Nine impenetrable particles of unequal masses

Point particles of masses 1, 1, 1, 4, 4, 4, 1, 4 and 1 keep that order in a hard box of length 1. H = −Σ(1/mᵢ)∂ᵢ², and ψ vanishes at every contact, so this is a billiard in a 9-simplex. Bound its ground energy E, in units of π².

Bounds are rounded outwards (lower ones down, upper ones up). Percentages come from the printed bounds.

Equal masses m are free fermions with E = 285/m, and adding mass lowers E, so 285/4 ≤ E ≤ 285.

Let s₀, …, s₉ be the gaps. Their product φ is positive, and its local energy Hφ/φ, whose minimum is a lower bound (Barta), is 2/(s₀s₁) + 2/(s₁s₂) + 2/(s₂s₃) + 1/(2s₃s₄) + 1/(2s₄s₅) + 1/(2s₅s₆) + 2/(s₆s₇) + 1/(2s₇s₈) + 2/(s₈s₉). Apply AM–GM with the weights (7, 5, 6, 3, 4, 3, 7, 2, 8)/45. The resulting monomial is least at s = (7, 12, 11, 9, 7, 7, 10, 9, 10, 8)/90, so π²E ≥ 8×45³/(5⁵·6⁶·7³⁵·8¹⁸·9¹⁸·10²⁰·11¹¹·12¹⁸·16⁴)^(1/45), or E ≥ 111.9.

Dropping the kinetic energy of every (k + 1)-th particle turns it into a wall that may stand anywhere. A block between walls costs e/length², and by Hölder the blocks together cost at least (Σ∛e)³. Unequal blocks are triangles and tetrahedra, certified by finite elements. Their e and all cube roots are rounded down.

k | frozen particles | blocks' masses and e | cost
1 | 1, 3, 5, 7, 9 | (1) 1; (4) 1/4; (4) 1/4; (4) 1/4 | (1 + 0.629 + 0.629 + 0.629)³ ≥ 24.06
1 | 2, 4, 6, 8 | (1) 1; (1) 1; (4) 1/4; (1) 1; (1) 1 | (1 + 1 + 0.629 + 1 + 1)³ ≥ 99.18
2 | 1, 4, 7 | (1, 1) 5; (4, 4) 5/4; (4, 1) 2.812 | (1.709 + 1.077 + 1.411)³ ≥ 73.92
2 | 2, 5, 8 | (1) 1; (1, 4) 2.812; (4, 1) 2.812; (1) 1 | (1 + 1.411 + 1.411 + 1)³ ≥ 112.1
2 | 3, 6, 9 | (1, 1) 5; (4, 4) 5/4; (1, 4) 2.812 | (1.709 + 1.077 + 1.411)³ ≥ 73.92
3 | 1, 5, 9 | (1, 1, 4) 9.474; (4, 1, 4) 6.027 | (2.115 + 1.819)³ ≥ 60.88
3 | 2, 6 | (1) 1; (1, 4, 4) 6.327; (1, 4, 1) 10.34 | (1 + 1.849 + 2.178)³ ≥ 127.0
3 | 3, 7 | (1, 1) 5; (4, 4, 4) 7/2; (4, 1) 2.812 | (1.709 + 1.518 + 1.411)³ ≥ 99.76
3 | 4, 8 | (1, 1, 1) 14; (4, 4, 1) 6.327; (1) 1 | (2.410 + 1.849 + 1)³ ≥ 145.4

Each particle moves in k of its k + 1 rows, so E ≥ 24.06 + 99.18 ≥ 123.2, E ≥ (73.92 + 112.1 + 73.92)/2 ≥ 129.9 and E ≥ (60.88 + 127.0 + 99.76 + 145.4)/3 ≥ 144.3. From above, try Πsᵃ, with a power a for each gap.

gap | adjacent Σ1/m | a | Σ(1/m)/(2a − 1) | mean s
s₀ | 1 | 3/2 | 1/2 | 4/40 = 0.100
s₁ | 1 + 1 = 2 | 7/4 | 4/5 | 4.5/40 = 0.113
s₂ | 1 + 1 = 2 | 7/4 | 4/5 | 4.5/40 = 0.113
s₃ | 1 + 1/4 = 5/4 | 3/2 | 5/8 | 4/40 = 0.100
s₄ | 1/4 + 1/4 = 1/2 | 5/4 | 1/3 | 3.5/40 = 0.088
s₅ | 1/4 + 1/4 = 1/2 | 5/4 | 1/3 | 3.5/40 = 0.088
s₆ | 1/4 + 1 = 5/4 | 3/2 | 5/8 | 4/40 = 0.100
s₇ | 1 + 1/4 = 5/4 | 3/2 | 5/8 | 4/40 = 0.100
s₈ | 1/4 + 1 = 5/4 | 3/2 | 5/8 | 4/40 = 0.100
s₉ | 1 | 3/2 | 1/2 | 4/40 = 0.100

With Σ(2a + 1) = 40 and the fourth column's sum, Dirichlet's integral gives π²E ≤ 39×38×(173/30)/4. A polynomial factor improves on it:

degree | terms | E ≤ | excess over 145.4 | time
0 | 1 | 216.5 | 49% | 10 ms
1 | 10 | 212.4 | 46% | 8 ms
2 | 55 | 196.4 | 35% | 20 ms
3 | 220 | 191.6 | 32% | 90 ms

So 145.4 ≤ E ≤ 191.6, where the lower bound is the cost of freezing particles 4 and 8, since each row is a bound by itself. The last trial state has the mean gaps (0.097, 0.122, 0.122, 0.104, 0.078, 0.078, 0.102, 0.102, 0.101, 0.094).